Li₂⁵⁺ at a bond length of 1.5, lowest πu state: a lower bound from the local energy, built term by term

An electron moves around two fixed nuclei on the z axis: A, of charge 3, at z = −0.75, and B, of charge 3, at z = 0.75. Its distances are a from A and b from B. E is the lowest level with angular momentum 1 about the z axis. In atomic units, without the constant Coulomb energy between A and B,
  H = −∇²/2 + V, with V = −3/a − 3/b.
A large variational calculation gives E ≈ −3.01862 (computed), and the continuum for this symmetry starts at 0. The task is to prove a lower bound without a basis set.

The configurations are |a − b| ≤ 1.5 ≤ a + b. Let c = (a² + b² − 2.25)/(2ab), the cosine of the angle between the directions to A and B. The lowest state is unique and has no nodes beyond those that its symmetry forces, so it is χ times a function of a and b that is symmetric in a and b, where χ = x + iy. As ∇²χ = 0, ∇²(χf) = χΔf, where Δf = ∇²f + 2∇χ·∇f/χ. Then
  |∇a|² = 1, |∇b|² = 1, ∇a·∇b = c, Δa = 4/a, Δb = 4/b.

The local energy of φ = χ exp(−S) is
  W = Hφ/φ = V + ΔS/2 − |∇S|²/2.
For any state ψ of this form, integration by parts gives ⟨ψ|H − W|ψ⟩ = ∫|∇ψ − ψ∇φ/φ|²/2 ≥ 0, so E ≥ inf W (Barta's inequality). Here S must be finite inside the region. It may have cusps, but no kink across a surface, which would add a delta function to W. W is concave in the coefficients of S, so optimizing them is a convex problem with one constraint for each configuration, and only a few constraints are active. Adding a multiple of f to S changes W at the rate Δf/2 − ∇S·∇f. It can raise the best bound by at most its coefficient times the sum of these rates, weighted by the active constraints' Lagrange multipliers. Limits are for ε → 0⁺. Where W diverges, the constraint is that its leading coefficient is not negative, and the rates are those of that coefficient. The rates use the printed coefficients. Multipliers and optimized values are only computed. The multipliers add up to 1, apart from those where W diverges, and negligible ones are left out. “Proved” means that W ≥ the bound, with its denominators cleared, was verified rigorously for all configurations by Bernstein subdivision. Proved bounds are rounded down, and the gaps and their percentages come from the bounds and E as printed.

Start with S = α(a + b), for which
  W = (2α − 3)/a + (2α − 3)/b − α² − α²c.
With α = 1.5, E ≥ −4.5 is proved, which leaves a gap of 1.5 to the computed E.
At the optimum, the active constraints are:
  (1) a = 3.5, b = 2 (on the axis, on the side of B): W = −2α² + 11α/7 − 33/14, multiplier 1
  (2) a = 1.5 + ε, b = ε (at B): εW → 2α − 3, multiplier 2.2
Constraint (1) lies on a = 1.5 + b, where
  W = (2α − 3)/b − 2α² + 2(2α − 3)/(3 + 2b).

Each new term comes from a scan of simple ones, with constants sized from the variational wave function. Every candidate in turn is added, with all the coefficients roughly optimized, and one is picked by how much of the gap it closes, with a penalty for a long Δf. The other candidates shown are sampled afterwards, favouring those that gain, but leaving out any that beat it or nearly tie. Pairs of the candidates shown are tried too, though some may be skipped. A pair is kept only if it looks clearly better than those tried that include the term picked and have no tiny coefficient. The search also tries dropping a term that it added earlier, or changing any constant in it. These tries are reported only when they are adopted.

Round 1. About 20 candidates are tried for a term βf, including these:
  f = (a − b)², Δf = 20 − 8a/b − 8b/a − 4c.
  f = ln(2 + (a − b)²), Δf = 8(a − b)/(a(2 + (a − b)²)) − 8(a − b)/(b(2 + (a − b)²)) + 4(1 − c)/(2 + (a − b)²) + 8(a − b)²(c − 1)/(2 + (a − b)²)².
  f = ab, Δf = 4a/b + 4b/a + 2c. It makes ε²W → −2β² at a = 1/ε + 1.5, b = 1/ε, so β = 0.
  f = (a − b)²/(2 + (a − b)²), Δf = (18 − 67a² + 134ab − 67b² − 4a⁴ + 16a³b − 24a²b² + 16ab³ − 4b⁴)/(ab(2 + a² − 2ab + b²)³).
  f = ab/(a + b), Δf = −(9ab − 8a⁴ − 8a³b − 8ab³ − 8b⁴)/(2ab(a + b)³).
  f = (a − b)²/(0.5 + (a − b)²), Δf = (9 − 74a² + 148ab − 74b² − 8a⁴ + 32a³b − 48a²b² + 32ab³ − 8b⁴)/(ab(1 + 2a² − 4ab + 2b²)³).
With all the coefficients optimized again:
  f | rates at (1), (2) | weighted sum | best β | bound
  (a − b)² | −1.3, −6 | −15 | −0.17 | −3.07
  ln(2 + (a − b)²) | −0.30, −1.4 | −3.4 | −0.56 | −3.21
  (a − b)²/(2 + (a − b)²) | −0.14, −0.66 | −1.6 | −0.92 | −3.46
  ab/(a + b) | −1.1, 2 | 3.3 | 1.8 | −3.33
  (a − b)²/(0.5 + (a − b)²) | −0.085, −0.40 | −0.97 | −0.46 | −4.16
Keep (a − b)², so that S = α(a + b) + β(a − b)².
With β = −0.17 and α = 1.12, E ≥ −3.077 is proved, which leaves a gap of 0.058.
At the optimum, the active constraint is:
  (1) a = 1.7, b = 0.94 (on the side of B): multiplier 1

Round 2. About 20 candidates are tried for a term γf, including these:
  f = ln(1 + a + b), Δf = 4/(a(1 + a + b)) + 4/(b(1 + a + b)) − 2(1 + c)/(1 + a + b)².
  f = ln(10 + a²) + ln(10 + b²), Δf = 10/(10 + a²) − 4a²/(10 + a²)² + 10/(10 + b²) − 4b²/(10 + b²)².
  f = ab. It makes ε²W → −2γ² at a = 1/ε + 1.5, b = 1/ε, so γ = 0.
  f = ln(5 + ab), Δf = 4a/(b(5 + ab)) + 4b/(a(5 + ab)) + 2c/(5 + ab) − a²/(5 + ab)² − b²/(5 + ab)² − 2abc/(5 + ab)².
  f = (a − b)⁴, Δf = 16(a − b)³/a − 16(a − b)³/b + 24(1 − c)(a − b)².
  f = ab/(a + b).
With all the coefficients optimized again:
  f | rate at (1) | best γ | bound
  ln(1 + a + b) | −0.11 | −0.42 | −3.029
  ln(10 + a²) + ln(10 + b²) | 0.088 | 0.47 | −3.035
  ln(5 + ab) | 0.050 | 0.75 | −3.038
  (a − b)⁴ | 2.4 | 0.0037 | −3.066
  ab/(a + b) | −0.025 | −0.24 | −3.070
Keep ln(1 + a + b), so that S = α(a + b) + β(a − b)² + γ ln(1 + a + b).
With γ = −0.416, β = −0.163 and α = 1.227, E ≥ −3.0291 is proved, which leaves a gap of 0.010.
At the optimum, the active constraints are:
  (1) a = 1.86, b = 1.1 (on the side of B): multiplier 0.91
  (2) a = 1.13, b = 0.37 (between A and B, on the side of B): multiplier 0.09
Constraint (2) lies on a = 0.75 + 0.5ℓ, b = 0.75 − 0.5ℓ for some ℓ, where
  W = 4β − 8β²ℓ² + 4(10α + 4γ − 15)/(5(3 + 2ℓ)) + 16βℓ/(3 + 2ℓ) + 4(10α + 4γ − 15)/(5(3 − 2ℓ)) − 16βℓ/(3 − 2ℓ).

Round 3. About 17 candidates are tried for a term δf, including these:
  f = ab. It makes ε²W → −2δ² at a = 1/ε + 1.5, b = 1/ε, so δ = 0.
  f = ln(2 + (a − b)²).
  f = ln(10 + a²) + ln(10 + b²).
  f = (a − b)⁴.
Two more from the sample are left out, because their weighted sums of rates are unreliable.
With all the coefficients optimized again:
  f | rates at (1), (2) | weighted sum | best δ | bound
  ln(2 + (a − b)²) | −0.14, −0.70 | −0.19 | −0.048 | −3.0210
  ln(10 + a²) + ln(10 + b²) | −0.076, 0.98 | 0.019 | 0.035 | −3.0283
  (a − b)⁴ | 1.9, 9.2 | 2.6 | 0.0036 | −3.0200
Keep (a − b)⁴, so that S = α(a + b) + β(a − b)² + γ ln(1 + a + b) + δ(a − b)⁴.
With δ = 0.0036, γ = −0.42, β = −0.1639 and α = 1.2251, E ≥ −3.02008 is proved, which leaves a gap of 0.0015.
At the optimum, the active constraints are:
  (1) a = 1.79, b = 1.17 (on the side of B): multiplier 0.81
  (2) a = 1.065, b = 0.435 (between A and B, on the side of B): multiplier 0.1
  (3) a = 2.24, b = 0.74 (on the axis, on the side of B): multiplier 0.09
  (4) a = 1.5 + ε, b = ε (at B): εW → 2α − 6β + 4γ/5 − 27δ − 3, multiplier 0.0003

Round 4. About 15 candidates are tried for a term ηf, including these:
  f = ab/(a + b).
  f = ab. It makes ε²W → −2η² at a = 1/ε + 1.5, b = 1/ε, so η = 0.
  f = ln(2 + ab), Δf = 4a/(b(2 + ab)) + 4b/(a(2 + ab)) + 2c/(2 + ab) − a²/(2 + ab)² − b²/(2 + ab)² − 2abc/(2 + ab)².
  f = ln(2 + a² + b²), Δf = (49 + 12a² + 12b²)/(2 + a² + b²)².
  f = (a − b)²/(2 + (a − b)²).
  f = ln(0.5 + (a − b)²), Δf = 8(a − b)/(a(0.5 + (a − b)²)) − 8(a − b)/(b(0.5 + (a − b)²)) + 4(1 − c)/(0.5 + (a − b)²) + 8(a − b)²(c − 1)/(0.5 + (a − b)²)².
One more from the sample is left out, because its weighted sum of rates is unreliable.
With all the coefficients optimized again:
  f | rates at (1), (2), (3), (4) | weighted sum | best η | bound
  ab/(a + b) | −0.214, 1.64, 0.0939, 2 | −0.00029 | no gain (meaning under about 1% of what is left to gain)
  ln(2 + ab) | −0.275, 1.78, −0.0470, 1.5 | −0.049 | −0.0077 | −3.01990
  ln(2 + a² + b²) | −0.35, 3.1, −0.75, 0 | −0.041 | −0.0062 | −3.01981
  (a − b)²/(2 + (a − b)²) | −0.069, −0.37, −0.60, −0.66 | −0.15 | −0.0054 | −3.01938
  ln(0.5 + (a − b)²) | −0.45, −2.2, −2.0, −2.2 | −0.77 | −0.00083 | −3.01955
Keep (a − b)²/(2 + (a − b)²), so that S = α(a + b) + β(a − b)² + γ ln(1 + a + b) + δ(a − b)⁴ + η(a − b)²/(2 + (a − b)²).
With η = −0.005, δ = 0.00317, γ = −0.42, β = −0.16145 and α = 1.22483, E ≥ −3.0194 is proved, which leaves a gap of 0.00078.

So far, S = 1.22483(a + b) − 0.16145(a − b)² − 0.42 ln(1 + a + b) + 0.00317(a − b)⁴ − 0.005(a − b)²/(2 + (a − b)²)
gives E ≥ −3.0194. The gap is 0.053% of the first one, and 0.026% of the binding energy. Optimized, all the terms give −3.01938, and leaving out one that was added earlier would give:
  without (a − b)²: −3.060
  without ln(1 + a + b): −3.066
  without (a − b)⁴: −3.0219

The search went further. Those steps are left out, as each gained little or was not proved, but they did lead to a better bound. The best one proved is E ≥ −3.01932, which leaves a gap of 0.00070, and comes from
  S = 1.2248(a + b) − 0.1604(a − b)² − 0.42 ln(1 + a + b) + 0.003(a − b)⁴ − 0.008(a − b)²/(2 + (a − b)²) + 0.0003(a − b)²/(0.5 + (a − b)²).